Error bounds on the spin population of B in BeB

BeB has a bond of 1.96 Å, with z pointing from Be to B. Ĥ is the Coulomb Hamiltonian of 5 electrons (4 more are frozen) in 8 orbitals: 3σ² 4σ² 1π¹ of Hartree–Fock (ROHF) in cc-pVTZ, and the 5 virtual combinations closest to the ANO-RCC-MB space. Its rounded integrals define a finite-basis problem, not the continuum one. Energies are in mEh, with totals counted from E(ROHF) = −39.094 Eh. The spin-averaged Fock levels are 3σ −557 (67% on B), 4σ −285 (51% on Be), 1π −103/31, 5σ 16 (60% on Be), 2π 150/185 and 6σ 429 (55% on Be). Percentages are uncertified weights of orbitals on atoms and, below, of vectors in excitations i → a of the ROHF determinant (only the largest are listed).

ψ is the lowest of 252 ²B₁ states (in C₂v), and A is the spin population of B, n↑ − n↓ on that atom for the largest S_z. Operators are projected on these states. Atomic orbitals are the valence ANO-RCC-MB functions, projected on the active orbitals and Löwdin-orthogonalized. Enclose ⟨A⟩ in ψ from the means E, a and standard deviations σ, Δ of Ĥ, A in trial states φ: configuration interaction truncated by excitation rank. A sharp floor under the second level may be used. Bounds are rounded outwards. Widths are taken from the printed bounds; other table entries, intermediate steps and diagnostics use unrounded values.

As an exception, ratios quoted in the text come from the printed numbers. Bounds on sin θ are rounded up, and the worst-case cos θ down.

The one-electron matrix of n↑ has the rounded eigenvalues 0 (×4), 1 (×4). Filling the unrounded ones from either end with 3 up spins and 2 down spins gives A₋ = −2 ≤ A ≤ A₊ = 3. The determinant's Δ² = 0.629² is 41% 1π → 2π, 29% 4σ → 5σ and 27% 3σ → 6σ, and its σ² = 221² is 19% 4σ² → 5σ², 13% 3σ 4σ → 1π 2π and 11% 4σ 1π → 5σ 2π. The second ²B₁ level (80% 4σ → 5σ), rounded down, is β = −25. A verified Cholesky factorization of Ĥ − β plus a rank-one term proves that only ψ lies below it (this step needs the whole matrix, and is not timed below).

Write ψ = φ cos θ + χ sin θ, with χ ⊥ φ. Any admixture of levels above β adds to the spread of φ's energy, so (Temple, Eckart) tan θ ≤ σ/(β − E), which for CISDT is 67.01/(−25 + 90.4): at worst, sin θ = 0.716 and cos θ = 0.6981. If B ⪰ 0 has mean b in φ, Cauchy–Schwarz gives ⟨B⟩ ≥ ⟨ψ|B|φ⟩²/b ≥ (b cos θ − Δ sin θ)²/b for a positive bracket (Weinhold). Here a = 0.852 and Δ = 0.7015. For B = A + 2 the bracket is 2.852×0.6981 − 0.7015×0.716 = 1.489, so ⟨A⟩ ≥ −2 + 1.489²/2.852 ≈ −1.23. For B = 3 − A the bracket is 2.148×0.6981 − 0.7015×0.716 = 0.997, so ⟨A⟩ ≤ 3 − 0.997²/2.148 ≈ 2.54.

The same steps for each trial state, with the milliseconds taken to find it, give:
φ | dimension | ms | E | σ | a | Δ | sin θ ≤ | lower | upper
ROHF | 1 | <0.1 | 0.0 | 221 | 0.795 | 0.629 | no bound, as E > β | – | –
CIS | 10 | 0.2 | −3.4 | 216 | 0.965 | 0.557 | no bound, as E > β | – | –
CISD | 60 | 0.3 | −87.1 | 86.0 | 0.837 | 0.701 | 0.812 | −1.59 | 2.78
CISDT | 154 | 1 | −90.4 | 67.0 | 0.852 | 0.702 | 0.716 | −1.23 | 2.54
CISDTQ | 233 | 2 | −94.5 | 11.7 | 0.841 | 0.710 | 0.166 | 0.53 | 1.13

Every interval contains the ROHF value, 0.795, so the direction of the correlation shift is not decided. ⟨A⟩ is positive, as CISDTQ is the first to prove. The width at CISDTQ is 13 times 0.0452, the distance from ROHF's 0.7949 to the uncertified true 0.8401.

Diagonalization (uncertified) gives E₀ = −94.55 and ⟨A⟩ = 0.8401, and locates the slack. For some of the trial states, the table compares the bound on sin θ that an exact E₀ would allow with the true value, and then shows what the error χ is made of and how much it changes ⟨A⟩:
φ | E − E₀ | Eckart's √((E − E₀)/(β − E₀)) | true sin θ | χ | unsigned cosine of χ and (A − a)φ | linear term, sin 2θ ⟨χ, Aφ⟩ | ⟨A⟩ − a
CISDT | 4.2 | 0.25 | 0.069 | 85% quadruples | 0.12 | −0.011 | −0.012
CISDTQ | 0.094 | 0.037 | 0.0086 | 93% 5-fold excitations | 0.088 | −0.0011 | −0.0011

At CISDTQ, the bound on sin θ is 19 times the truth: it allows for an error only 69.5 above E₀, while the root-mean-square excitation is 1370. For CISDTQ, (A − a)φ is 81% singles and χ mainly 5-fold excitations, and taking the two as parallel overstates the linear term 11-fold.

With CISDTQ's sin θ ≤ 0.166, other observables are bounded too:
observable | range | ROHF | a | Δ | lower | upper
mean square charge of Be, (n − 2)², where n counts the electrons in its valence atomic orbitals | [0, 9] | 0.87 | 0.53 | 0.726 | 0.30 | 1.00
valence s population of Be, the number of electrons in that atomic orbital | [0, 2] | 1.38 | 1.20 | 0.659 | 0.96 | 1.43

Varying Be–B, with new orbitals, CISDTQ gives:
Be–B | β − E | σ | sin θ ≤ | range | a | Δ | lower | upper
1.70 Å | 64 | 14.1 | 0.216 | [−2, 3] | 0.82 | 0.762 | 0.37 | 1.23
1.96 Å | 69 | 11.7 | 0.166 | [−2, 3] | 0.84 | 0.710 | 0.53 | 1.13
2.30 Å | 77 | 8.25 | 0.107 | [−2, 3] | 0.90 | 0.584 | 0.74 | 1.05
2.60 Å | 81 | 4.84 | 0.0597 | [−2, 3] | 0.96 | 0.426 | 0.89 | 1.02
3.10 Å | 92 | 1.50 | 0.0163 | [−2, 3] | 0.995 | 0.213 | 0.987 | 1.003